Consistent marginals for the spin-½ Ising branched chain with a field along z

Each cell n ∈ ℤ has spins aₙ, bₙ and cₙ of length ½ (ħ = 1), and

H = Σₙ [−aˣₙcˣₙ − cˣₙaˣₙ₊₁ − 2 aˣₙbˣₙ − aᶻₙ − bᶻₙ − cᶻₙ].

Bound the ground-state energy per cell, e, by requiring a cluster's density matrix to look translation invariant.

Gaps and percentages come from the printed, rounded numbers, unless stated otherwise.

On the consecutive sites a₁, b₁, c₁, a₂, b₂, c₂ (written a₁…c₂), sharing each term equally among its copies gives

K = −(1/2) (aˣ₁cˣ₁ + aˣ₂cˣ₂ + aᶻ₁ + aᶻ₂ + bᶻ₁ + bᶻ₂ + cᶻ₁ + cᶻ₂) − cˣ₁aˣ₂ − aˣ₁bˣ₁ − aˣ₂bˣ₂,

whose translates add up to H. The sectors of K begin at −1.7213 for even parity of the number of steps down from all spins up and −1.550 for odd. So e ≥ −1.7213 (bounds are verified and rounded outwards). Averaged over translations, the true state has the same reduced density matrix (marginal) on a₁b₁c₁ and a₂b₂c₂, and minimizing ⟨K⟩ under that condition raises the bound to −1.6950. To see what matters, each row below requires one more operator to have the same mean on all its copies in the cluster. Each was picked for its gain and simplicity, from up to 13 tried at that step.

operator | copies' means in the previous optimal density matrix | e ≥ | part of the full gain so far | lost if only this row is dropped (from unrounded values)
cᶻₙ | 0.410, 0.476 | −1.7105 | 41% | 17%
aᶻₙbᶻₙ | 0.241, 0.205 | −1.6965 | 94% | 12%
aᶻₙ | 0.410, 0.398 | −1.6962 | 95% | 4%
bᶻₙcᶻₙ | 0.195, 0.202 | −1.6953 | 99% | 3%

The multipliers of these conditions add terms that cancel between translates. Rounded, they give the certificate

K′ = −0.5 aˣ₁cˣ₁ − 0.5 aˣ₂cˣ₂ − cˣ₁aˣ₂ − aˣ₁bˣ₁ − aˣ₂bˣ₂ − 0.4 aᶻ₁ − 0.6 aᶻ₂ − 0.5 bᶻ₁ − 0.5 bᶻ₂ − 0.8 cᶻ₁ − 0.2 cᶻ₂ + 0.5 aᶻ₁bᶻ₁ − 0.5 aᶻ₂bᶻ₂ − 0.3 bᶻ₁cᶻ₁ + 0.3 bᶻ₂cᶻ₂.

The sectors of K′ begin at −1.6959 for even parity and −1.660 for odd. So e ≥ −1.6959. The last row's −1.6953 uses the multipliers before rounding, and the full −1.6950 uses all the conditions, in separate certificates.

Matrix-product states of bond dimension χ give e ≤ −1.6887 (χ = 2) and −1.6889 (χ = 4 to 32). The best product state found has −1.5811, so the correlation energy is about 0.1078. The table's three lower bounds impose no condition, equal means for the terms of H, and equal marginals. The gap from the third to −1.6889 is given relative to the correlation energy.

best cluster tried of each length | states | no condition | terms of H | marginals | gap | time
c₁…c₂ | 16 | −1.717 | −1.717 | −1.717 | 26% | 0.01 s
c₁…a₃ | 32 | −1.755 | −1.6963 | −1.6955 | 6.1% | 0.02 s
a₁…c₂ | 64 | −1.7213 | −1.6959 | −1.6950 | 5.7% | 0.03 s
a₁…a₃ | 128 | −1.7213 | −1.6922 | −1.6914 | 2.3% | 0.09 s
c₁…a₄ | 256 | −1.727 | −1.6907 | −1.6901 | 1.1% | 0.6 s
a₁…c₃ | 512 | −1.707 | −1.6906 | −1.6901 | 1.1% | 3 s

Hence −1.6901 ≤ e ≤ −1.6889. The lower bound comes from the marginals on a₁…c₃, by a separate certificate that is not printed. On a₁…c₃, operators outside H close 29% of the gap left at −1.6906.

uncertified mean | optimum on 6 spins | on 9 | trial state
aˣₙcˣₙ | 0.084 | 0.076 | 0.073
cˣₙaˣₙ₊₁ | 0.084 | 0.076 | 0.073
aˣₙbˣₙ | 0.120 | 0.119 | 0.118
aᶻₙ | 0.402 | 0.408 | 0.410
bᶻₙ | 0.436 | 0.438 | 0.439
cᶻₙ | 0.449 | 0.455 | 0.458
aᶻₙbᶻₙ | 0.223 | 0.226 | 0.228
bᶻₙcᶻₙ | 0.199 | 0.202 | 0.203

The optimum has entropy under 0.01 bits on a₁…c₂ but 0.35 on a₁b₁c₁, a drop that no translation-invariant state can have. On a₁…c₃ the drop is 0.33 bits.

With coefficient g on O = aᶻₙ + bᶻₙ + cᶻₙ, equal marginals within c₁…a₄ and freshly optimized trial states with χ ≤ 16 give:

g | e ≥ | e ≤ | product state | gap | ⟨O⟩ at the optimum | in the trial state
−0.25 | −1.039128 | −1.039122 | −1.038798 | 1.9% | 0.314 | 0.314
−0.5 | −1.1601 | −1.1585 | −1.1524 | 26% | 0.673 | 0.651
−1 | −1.6901 | −1.6889 | −1.5811 | 1.1% | 1.301 | 1.307
−1.5 | −2.37545 | −2.37533 | −2.25000 | 0.096% | 1.415 | 1.416
−2 | −3.093906 | −3.093881 | −3.000000 | 0.027% | 1.453 | 1.453